The bottom of a frustrated band on an infinite decorated chain of three sites per cell

The operator cᵢ† puts a particle on site i. H is the sum of h over all shifts of the site numbers by multiples of 3. Enclose the lowest one-particle energy E₀ for
  (a) h = (−c₁†c₂ − c₁†c₃ − c₁†c₄ + 2c₂†c₄ + c₂†c₆ + c₃†c₄ + h.c.) + 2c₂†c₂
  (b) h = (−c₁†c₂ + c₁†c₃ + 2c₁†c₄ + 2c₂†c₄ + c₂†c₆ + 2c₃†c₄ + h.c.) − c₁†c₁ + c₂†c₂ − c₃†c₃
  (c) h = (−c₁†c₂ + c₁†c₃ + c₁†c₄ + c₂†c₄ + c₂†c₆ + c₃†c₄ + h.c.) − c₁†c₁ − c₂†c₂ − c₃†c₃
  (d) h = (−2c₁†c₂ + 2c₁†c₃ + c₁†c₄ + 2c₂†c₄ − 2c₂†c₆ + c₃†c₄ + h.c.) + c₁†c₁ + c₂†c₂

Bounds are rounded outwards (lower ones down, upper ones up). Percentages come from the rounded numbers as printed.

(a) For amplitudes that gain a phase z = exp(ik) per cell, H becomes
  [−z − z⁻¹, −1 + 2z⁻¹, −1 + z⁻¹]
  [−1 + 2z, 2, z]
  [−1 + z, z⁻¹, 0]
Making every hopping negative can only lower E₀, as replacing ψ by |ψ| shows. The least ratio Hψ/ψ of any positive ψ is then a lower bound (Barta). With all hoppings negative and z = 1, (9, 5, 5) goes to (−43, −22, −23), so E₀ ≥ −43/9 ≥ −4.78.

With the true signs, and x = cos k in [−1, 1], the leading minors of H + 2.8 are
  −2x + 2.8 ≥ 0.8, least at x = 1
  −5.6x + 8.44 ≥ 2.84, least at x = 1
  −4x² + 1.92x + 9.232 ≥ 3.312, least at x = −1
The last is never negative and the others are positive, so by Sylvester's criterion E₀ ≥ −2.8. But det(H + 2.7) = −4x² + 2.82x + 6.663 is −0.157 at x = −1, so a level lies below −2.7.

Hence −2.8 ≤ E₀ ≤ −2.7, a gap of 3.0% of the upper bound's depth below the spectrum's mean (at 2/3). Numerically (uncertified) E₀ ≈ −2.7047, so the lower bound has 95% of the slack.

(b) Now H(z) is
  [−1 + 2z + 2z⁻¹, −1 + 2z⁻¹, 1 + 2z⁻¹]
  [−1 + 2z, 1, z]
  [1 + 2z, z⁻¹, −1]
With all hoppings negative and z = 1, (2, 1, 1) goes to (−16, −6, −8), so E₀ ≥ −8.

With the true signs, the leading minors of H + 6.6 are
  4x + 5.6 ≥ 1.6, least at x = −1
  34.4x + 37.56 ≥ 3.16, least at x = −1
  −8x² + 164.24x + 174.736 ≥ 2.496, least at x = −1
So E₀ ≥ −6.6. But det(H + 6.5) = −8x² + 159x + 164.375 is −2.625 at x = −1, so a level lies below −6.5.

Hence −6.6 ≤ E₀ ≤ −6.5, a gap of 1.6% of the upper bound's depth below the spectrum's mean (at −1/3). Numerically E₀ ≈ −6.5520, so the upper bound has 52% of the slack.

(c) Now H(z) is
  [−1 + z + z⁻¹, −1 + z⁻¹, 1 + z⁻¹]
  [−1 + z, −1, z]
  [1 + z, z⁻¹, −1]
With all hoppings negative and z = 1, (5, 3, 3) goes to (−27, −16, −16), so E₀ ≥ −27/5 = −5.4.

With the true signs, the leading minors of H + 4.4 are
  2x + 3.4 ≥ 1.4, least at x = −1
  8.8x + 9.56 ≥ 0.76, least at x = −1
  −4x² + 21.12x + 26.304 ≥ 1.184, least at x = −1
So E₀ ≥ −4.4. But det(H + 4.3) = −4x² + 19.78x + 23.437 is −0.343 at x = −1, so a level lies below −4.3.

Hence −4.4 ≤ E₀ ≤ −4.3, a gap of 3.0% of the upper bound's depth below the spectrum's mean (at −1). Numerically E₀ ≈ −4.3234, so the lower bound has 77% of the slack.

(d) Now H(z) is
  [1 + z + z⁻¹, −2 + 2z⁻¹, 2 + z⁻¹]
  [−2 + 2z, 1, −2z]
  [2 + z, −2z⁻¹, 0]
With all hoppings negative and z = 1, (4, 3, 3) goes to (−25, −19, −18), so E₀ ≥ −19/3 ≥ −6.34.

With the true signs, the leading minors of H + 5 are
  2x + 6 ≥ 4, least at x = −1
  20x + 28 ≥ 8, least at x = −1
  16x² + 76x + 62 ≥ 2, least at x = −1
So E₀ ≥ −5. But det(H + 4.9) = 16x² + 73.42x + 54.269 is −3.151 at x = −1, so a level lies below −4.9.

Hence −5 ≤ E₀ ≤ −4.9, a gap of 1.8% of the upper bound's depth below the spectrum's mean (at 2/3). Numerically E₀ ≈ −4.9619, so the upper bound has 62% of the slack.